Two protons and five neutrons in the 0h11/2 shell with an attraction in J = 2 pairs alone: bounds on the lowest I = 1/2, T = 3/2 level

Two protons and five neutrons occupy one j = 11/2 orbit, a finite basis of 24 states. In MeV,
H = −n₂,
where n_J counts the pairs of angular momentum J = 0, …, 11 (isospin 1 for even J, 0 for odd). The lowest level thus has as many J = 2 pairs as its quantum numbers permit. Bound E, the lowest of the 29 levels with total spin I = 1/2 and isospin T = 3/2.

Bounds are rounded outwards (lower ones down, upper ones up), and the certificate's collected terms down. Gaps and percentages come from the printed numbers.

⟨H⟩ depends only on the mean n_J ≥ 0, so minimizing it under any conditions that every state obeys bounds E from below. There are 7·6/2 = 21 pairs, so E ≥ 21·(−1) = −21. Written as a sum over pairs, T² fixes Y = n₀ + n₂ + n₄ + n₆ + n₈ + n₁₀ at T(T + 1)/2 + 3·7·5/8 = 15. Likewise I² fixes X = 2 n₁ + 6 n₂ + 12 n₃ + 20 n₄ + 30 n₅ + 42 n₆ + 56 n₇ + 72 n₈ + 90 n₉ + 110 n₁₀ + 132 n₁₁ at I(I + 1) + 7·5·j(j + 1) = 3/4 + 5005/4 = 1252. These sum rules give −11.45, at n₂ = 595/52, n₁₀ = 185/52 and n₁₁ = 6.

The square of the rank-k multipole operator (k = 2, …, 11) can't be negative. Recoupled into pairs, it is G_k = 7 + 2 Σ R_k(J) n_J ≥ 0, with R_k(J) = −12(−1)^J{11/2 11/2 J; 11/2 11/2 k} (a 6j symbol). The isovector one (k ≥ 1) is G′_k = 21 + 2 (Σ_(J even) − 3 Σ_(J odd)) R_k(J) n_J ≥ 0. The SO(5) quasi-spin Casimir gives n₀ = [(7 − v)(23 − v)/4 + t(t + 1) − 15/4]/12 at seniority v and reduced isospin t. State counting allows (v, t) = (3, 1/2), (5, 5/2), (5, 3/2), (5, 1/2) and (7, 3/2), with n₀ = 17/12, 7/6, 3/4, 1/2 and 0, so n₀ ≤ 17/12.

Of these 22 inequalities the minimum violates five. Each step imposes the violated one that raises the bound most. Only the closest runners-up are named, and bounds come from the unrounded minima.
1. G₁₁ = 7 − (1352078 n₀ − 1144066 n₁ + 817190 n₂ − 490314 n₃ + 245157 n₄ − 100947 n₅ + 33649 n₆ − 8855 n₇ + 1771 n₈ − 253 n₉ + 23 n₁₀ − n₁₁)/676039 is −6.83 there. Imposing G₁₁ ≥ 0 gives E ≥ −8.78, at n₁ ≈ 2.133, n₂ ≈ 8.776, n₁₀ ≈ 6.224 and n₁₁ ≈ 3.867. In its place, G′₁ (which was −27) would give −9.16, G₈ (which was −4.8) would give −9.81 and G₃ (which was −3.9) would give −10.11.
2. G₃ = 7 − (6006 n₀ + 4998 n₁ + 3198 n₂ + 1006 n₃ − 1058 n₄ − 2450 n₅ − 2730 n₆ − 1722 n₇ + 294 n₈ + 2358 n₉ + 2574 n₁₀ − 2178 n₁₁)/3003 is −8.43 there. Imposing G₃ ≥ 0 gives E ≥ −7.50, at n₁ ≈ 1.32, n₂ ≈ 7.49, n₆ ≈ 3.52, n₁₀ ≈ 3.99 and n₁₁ ≈ 4.68. In its place, G₈ (which was −2.2) would give −8.07 and G′₁₁ (which was −0.44) would give −8.69.
3. G₈ = 7 + (92378 n₀ − 646 n₁ − 47158 n₂ + 4522 n₃ + 36499 n₄ − 15485 n₅ − 25365 n₆ + 36411 n₇ − 22287 n₈ + 7681 n₉ − 1463 n₁₀ + 121 n₁₁)/46189 is −2.71 there. Imposing G₈ ≥ 0 gives E ≥ −6.94, at n₁ ≈ 1.26, n₂ ≈ 6.93, n₄ ≈ 1.77, n₆ ≈ 2.16, n₁₀ ≈ 4.14 and n₁₁ ≈ 4.74. In its place, G′₁ (which was −7.4) would give −7.20.
4. G′₁ = 21 − (286 n₀ − 834 n₁ + 262 n₂ − 714 n₃ + 206 n₄ − 498 n₅ + 118 n₆ − 186 n₇ − 2 n₈ + 222 n₉ − 154 n₁₀ + 726 n₁₁)/143 is −8.3 there. Imposing G′₁ ≥ 0 gives E ≥ −6.88, at n₁ ≈ 0.972, n₂ ≈ 6.87, n₄ ≈ 0.618, n₆ ≈ 2.68, n₇ ≈ 1.47, n₁₀ ≈ 4.83 and n₁₁ ≈ 3.56.
Now all 22 hold. For a certificate, subtract the conditions with rounded multipliers, collect terms, and give all 21 pairs the lowest coefficient:
H ≥ H − 0.3948 G₁₁ − 0.1758 G₃ − 0.2094 G₈ − 0.007171 G′₁ − 0.2959 (Y − 15) − 0.002483 (X − 1252)
≥ 1.9366 + 0.4408 n₀ − 0.4194 n₁ − 0.4195 n₂ − 0.3136 n₃ − 0.4195 n₄ − 0.2317 n₅ − 0.4195 n₆ − 0.4195 n₇ − 0.3555 n₈ − 0.1093 n₉ − 0.4195 n₁₀ − 0.4195 n₁₁
≥ 1.9366 − 21·0.4195 ≥ −6.88.
Leaving out one group at a time, the linear program falls to −9.02 without the odd-rank G_k, to −7.20 without the even-rank G_k and to −6.94 without the G′_k, and can spare seniority.

Trial states in this sector bound E from above. One of greatest G₂, with n_J ≈ 0.47, 0.56, 2.72, 0.77, 3.26, 0.60, 2.38, 0.81, 2.51, 0.41, 3.66, 2.86, gives E ≤ −2.72. The best I = 1/2, T = 3/2 vector in 2,624 determinants (0.8 s), with n_J ≈ 0.01, 0.20, 3.86, 0.34, 1.99, 0.81, 2.31, 1.82, 2.61, 1.52, 4.21, 1.31, gives E ≤ −3.85. The best vector's excess of 3.03 MeV over −6.88 comes from the certificate's terms (multiplier times value in the unrounded state), led by 0.3948·2.19 for G₁₁ (29%), 0.2094·3.45 for G₈ (24%), 0.1758·2.82 for G₃ (16%), 0.3102·1.52 for n₉ (16%) and 0.064·2.61 for n₈ (6%).

For O of the form a†a†a† (T1) or a†a†a (T2), the three-body terms of O†O + OO† ≥ 0 cancel, which leaves 61 matrix conditions on the n_J, of size ≤ 12. Step 4 violates 17, above all T2 at rank 5/2 and isospin 1/2. That one implies −48 n₀ − 35 n₁ − 26 n₂ + 31 n₃ + 78 n₄ + 27 n₅ + 6 n₆ + 12 n₇ + 21 n₈ + 23 n₉ − 24 n₁₀ + 27 n₁₁ ≥ 0, where step 4 has −151, and this cut alone gives −6.64. With all 61, a minimum (uncertified) has n_J ≈ 0.00, 0.50, 5.19, 0.83, 1.81, 0.46, 2.78, 0.67, 0.25, 0.61, 4.98, 2.92.
conditions | E ≥ | gap | time
sum rules | −11.45 | 280% | <1 ms
linear program | −6.88 | 112% | 4 ms
+ T1 | −6.88 | 112% | 50 ms
+ T2 | −5.19 | 49% | 0.1 s
Gaps to the upper bound are shares of the 2.71 MeV of binding below −1.14, the mean energy of all T = 3/2 states. So −5.19 ≤ E ≤ −3.85 MeV, with the lower bound from the T2 row, whose own certificate isn't printed.

For 7 nucleons and I = 1/2, each isospin has its own value of Y, and so its own two lower bounds and upper bound:
T | levels | linear program | + T1, T2 | E ≤
1/2 | 35 | −7.29 | −5.43 | −3.61
3/2 | 29 | −6.88 | −5.19 | −3.85
5/2 | 9 | −6.13 | −4.77 | −3.11
7/2 | 1 | −4.68 | −3.87 | −2.14
The best trial state has T = 3/2, but these figures don't exclude T = 1/2, 5/2 or 7/2 as the lowest.